Second-order bounds on the occupation of 4a₁ in triplet BH₂⁻

BH₂⁻ lies in the yz plane, with z pointing from B along the bisector of its two equal bonds. It has B–H = 1.23 Å and ∠HBH = 127°. Ĥ is the Coulomb Hamiltonian of 6 electrons (2 more are frozen) in 6 orbitals: 2a₁² 1b₂² 3a₁¹ 1b₁¹ of Hartree–Fock (ROHF) in aug-cc-pVDZ, and the 2 virtual combinations closest to the STO-3G space. Its rounded integrals define a finite-basis problem, not the continuum one. Energies are in Eh, with totals counted from E(ROHF) = −25.736 Eh. The spin-averaged Fock levels are 2a₁ −0.412 (52% on H), 1b₂ −0.259 (58% on H), 3a₁ 0.120 (96% on B), 1b₁ 0.147, 4a₁ 0.815 (56% on B) and 2b₂ 0.932 (58% on B). Percentages are uncertified weights of orbitals on sets of like atoms and, below, of vectors in excitations i → a of the ROHF determinant (only the largest are listed).

ψ is the lowest of 51 ³B₁ states (in C₂v), and A is the occupation of 4a₁, the number of electrons in that orbital. Operators are projected on these states. Enclose ⟨A⟩ in ψ with a width quadratic in the error of the trial states φ: Ritz vectors in the Hartree–Fock determinant's Krylov spaces. A sharp floor under the second level may be used. Bounds are rounded outwards. Widths are taken from the printed bounds; other table entries, intermediate steps and diagnostics use unrounded values.

As exceptions, shares of the width and ratios quoted in the text come from the printed numbers. The bound s on the sine of φ's angle to ψ is rounded up.

The one-electron matrix of A has the rounded eigenvalues 0 (×5), 1. Filling the unrounded ones from either end with 4 up spins and 2 down spins gives A₋ = 0 ≤ A ≤ A₊ = 2. The second ³B₁ level (92% 2a₁ → 3a₁), rounded down, is β = 0.370. A verified Cholesky factorization of Ĥ − β plus a rank-one term proves that only ψ lies below it (this step needs the whole matrix, and is not timed below). Let E and a be the means in φ, r = (Ĥ − E)φ, σ = ‖r‖ and f = (A − a)φ. By Temple and Eckart, the sine of φ's angle to ψ is at most s = σ/√(σ² + (β − E)²).

For x ⊥ φ, subtracting [Ĥ, |x⟩⟨φ| − |φ⟩⟨x|] from A leaves ⟨A⟩ unchanged since ψ is an eigenstate (the hypervirial theorem). In φ, the mean becomes a′ = a − 2⟨r, x⟩ and the spread ρ = ‖f − Kx‖, where K is Ĥ − E projected off φ. Splitting ψ along and across φ then puts ⟨A⟩ between a′ ∓ 2sρ + s²(A∓ − a′ ∓ 2σ‖x‖), and solving Kx ≈ f removes the term linear in s.

Krylov 4 has E = −0.0277 and σ = 0.009738, so s = 0.009738/√(0.009738² + 0.3977²) ≈ 0.0245. It has a = 0.02045, ‖f‖ = 0.1795 and ⟨r, f⟩ = 0.000221. On f, K has mean 1.4919 and root mean square 1.5149, so the best multiple is x = (1.4919/1.5149²) f = 0.650 f, with ρ = 0.1795×√(1 − (1.4919/1.5149)²) ≈ 0.031. With x minimizing ρ among m vectors f, Kf, …:
m | ms | ρ | ‖x‖ | a′ | 2sρ | lower | upper
0 | – | 0.179 | 0 | 0.02045 | 0.00879 | 0.011 | 0.031
1 | 0.3 | 0.0311 | 0.117 | 0.02016 | 0.00152 | 0.0186 | 0.0229
2 | 0.7 | 0.0129 | 0.125 | 0.02016 | 0.000632 | 0.0195 | 0.0220
4 | 1 | 0.00286 | 0.129 | 0.02030 | 0.000140 | 0.0201 | 0.0217
8 | 2 | 8.80×10⁻⁵ | 0.130 | 0.02033 | 4.31×10⁻⁶ | 0.0203 | 0.0216

At m = 8 the bounds are 0.02033 − 4.31×10⁻⁶ − 0.000599×(0.020 + 0.0025) and 0.02033 + 4.31×10⁻⁶ + 0.000599×(1.980 + 0.0025). The two terms in ρ are then 0.66% of the width, against 88% at m = 0. The last x is 28% 1b₂² → 4a₁², 22% 2a₁² → 4a₁² and 16% 2a₁ 1b₂ → 4a₁ 2b₂, and its largest contributions to a′ − a are −0.00030 (2a₁ 1b₂ → 4a₁ 2b₂), 0.00029 (2a₁ → 4a₁) and −0.00022 (1b₂² → 4a₁²).

Diagonalization gives 0.020398, from which these errors are counted. Each row uses the first m within 15% of its best width, and the last column divides its width by 0.0204, the distance from ROHF's 0 to the uncertified true 0.0204 (A₋ or A₊ marks a bound no better than that):
φ | dimension | σ | s | error of a | of the last a′ | width at m = 0 | m used | lower | upper | relative width
ROHF | 1 | 0.203 | 0.481 | −0.020 | −0.020 | 0.47 | 0 | A₋ | 0.47 | 23
Krylov 2 | 2 | 0.0442 | 0.111 | −0.0031 | −0.0011 | 0.079 | 4 | 0.018 | 0.045 | 1.3
Krylov 4 | 4 | 0.00974 | 0.0245 | 4.7×10⁻⁵ | −6.7×10⁻⁵ | 0.020 | 8 | 0.0203 | 0.0216 | 0.064
Krylov 6 | 6 | 0.00179 | 0.00450 | −4.9×10⁻⁵ | −3.7×10⁻⁶ | 0.0033 | 8 | 0.020393 | 0.020436 | 0.0021

For ROHF the commutator gains less than 15%. From Krylov 2 to Krylov 6, s falls 25-fold, the plain width 24-fold and the corrected one 630-fold. The largest changes of occupation from ROHF are 2a₁ −0.016, 1b₂ −0.020, 4a₁ +0.020 and 2b₂ +0.015 (uncertified).

Changing B–H from 1.23 Å, with new orbitals, Krylov 6 gives:
B–H | ROHF | range | s | m | ρ | a′ | lower | upper
1.10 Å | 0 | [0, 2] | 0.0033 | 8 | 4.7×10⁻⁵ | 0.014294 | 0.014293 | 0.014316
1.40 Å | 0 | [0, 2] | 0.0070 | 8 | 0.00021 | 0.03058 | 0.03057 | 0.03069
1.70 Å | 0 | [0, 2] | 0.016 | 8 | 0.00084 | 0.05032 | 0.05028 | 0.05085
2.00 Å | 0 | [0, 2] | 0.038 | 8 | 0.0025 | 0.0631 | 0.0627 | 0.0660

So ⟨A⟩ rises at each step from 1.10 Å to 2.00 Å.